Entropy of a four-state model with exclusions up to second neighbours on the square lattice

Each site of the infinite square lattice is in one of the states a, b, c, d. Nearest neighbours may not form the pairs ac, ad, bb, cd or dd, and diagonal neighbours may not form the pairs aa, bc or cd, in either order. All allowed configurations have weight 1. Bound κ = lim Z^(1/N), where Z sums these weights on a rectangle of N sites with free boundaries. The entropy per site is ln κ.

Bounds are rounded outwards (lower ones down, upper ones up), and the gaps between them come from the printed numbers.

Let λₙ and μₙ be the growth factors of Z per row on an open strip and on a cylinder, with rows of n sites. Building Z column by column instead uses a matrix S that is symmetric, because the weights are mirror symmetric. Rayleigh's principle for S, with half of a strip as trial vector, gives κ^(n−m) ≥ λₙ/λₘ for odd m < n, and tr Sⁿ gives κⁿ ≤ μₙ for even n (Calkin–Wilf).

Each growth factor is the top eigenvalue of a transfer matrix T. Rows equivalent under spatial symmetry form one class. Entry (i, j) sums the weights of all rows of class j that can follow one of class i. Rows that are forbidden, or that nothing can follow, are left out.

Strip of 1, on a, b, c, d: T = [1 1 0 0; 1 0 1 1; 0 1 1 0; 0 1 0 0] has the characteristic factor x³ − x² − 3x + 1, so λ₁ ≈ 2.1701.
Strip of 2, on ab, bc, bd, cc: T = [0 1 1 0; 1 1 0 0; 1 0 1 0; 0 0 0 1], so λ₂ = 2. Closing it changes nothing, so μ₂ = λ₂.
Strip of 3, on aba, abc, abd, bab, bcb, bdb, cbc, cbd, ccc, dbd: T = [0 0 0 0 1 1 0 0 0 0; 0 0 0 0 1 0 0 0 0 0; 0 0 0 0 0 1 0 0 0 0; 0 0 0 0 0 0 1 2 0 1; 1 2 0 0 0 0 1 0 0 0; 1 0 2 0 0 0 0 0 0 1; 0 0 0 1 1 0 0 0 0 0; 0 0 0 1 0 0 0 0 0 0; 0 0 0 0 0 0 0 0 1 0; 0 0 0 1 0 1 0 0 0 0] has the characteristic factor x² − 6, so λ₃ = √6 ≈ 2.4495.
Cylinder of 3, on ccc alone: μ₃ = 1.
Strip of 4, on abab, abcb, abdb, babc, babd, bcbc, bcbd, bdbc, bdbd, cccc: T = [0 0 0 0 0 1 1 1 1 0; 0 1 0 0 0 1 0 0 0 0; 0 0 1 0 0 0 0 0 1 0; 0 0 0 0 0 1 1 0 0 0; 0 0 0 0 0 0 0 1 1 0; 1 1 0 1 0 1 0 0 0 0; 1 0 0 1 0 0 0 0 0 0; 1 0 0 0 1 0 0 0 0 0; 1 0 1 0 1 0 0 0 1 0; 0 0 0 0 0 0 0 0 0 1], so λ₄ = 3.
Cylinder of 4, on abab, abcb, abdb, bcbc, bcbd, bdbd, cccc: T = [0 0 0 1 2 1 0; 0 0 0 1 0 0 0; 0 0 0 0 0 1 0; 1 2 0 1 0 0 0; 1 0 0 0 0 0 0; 1 0 2 0 0 1 0; 0 0 0 0 0 0 1] has the characteristic factor x² − 2x − 2, so μ₄ = 1 + √3 ≈ 2.7321.

Each eigenvalue lies between a Rayleigh quotient and the largest ratio (Tv)ᵢ/vᵢ of a positive vector (Collatz–Wielandt), and what follows uses those enclosures unrounded, or the exact values. The table takes the best m, and gives the least gap so far in ln κ over the entropy, Δ ≈ 0.22 per site.
n | m | κ ≥ | κ ≤ | gap/Δ | time
2 | 1 | 0.9216 | 1.4143 | 195% | <0.01 s
3 | 1 | 1.0624 | – | 130% | <0.01 s
4 | 3 | 1.2247 | 1.2857 | 22% | <0.01 s
5 | 3 | 1.2289 | – | 21% | <0.01 s
6 | 5 | 1.2350 | 1.2600 | 9.1% | 0.03 s
7 | 5 | 1.2359 | – | 8.8% | 0.02 s
8 | 7 | 1.2378 | 1.2513 | 4.9% | 0.9 s
9 | 7 | 1.2381 | – | 4.8% | 1 s

Parity matters here: μ₃^(1/3) = 1.000 is below κ. The trial vector may also weight the states a, b, c, d along each side of the strip: (1, 50, 1, 0) lifts √(λ₃/λ₁) from 1.0624 to 1.2245, and (2, 6, 3, 1) lifts √(λ₅/λ₃) from 1.2289 to 1.2374.

Altogether 1.2381 ≤ κ ≤ 1.2513, so 0.213 ≤ ln κ ≤ 0.225. With activities exp(∓0.5) for state a, μ₈ gives κ ≤ 1.1702 and κ ≤ 1.3803. By convexity, with κ ≥ 1.2381, its share ρ of the sites obeys 0.11 ≤ ρ ≤ 0.22.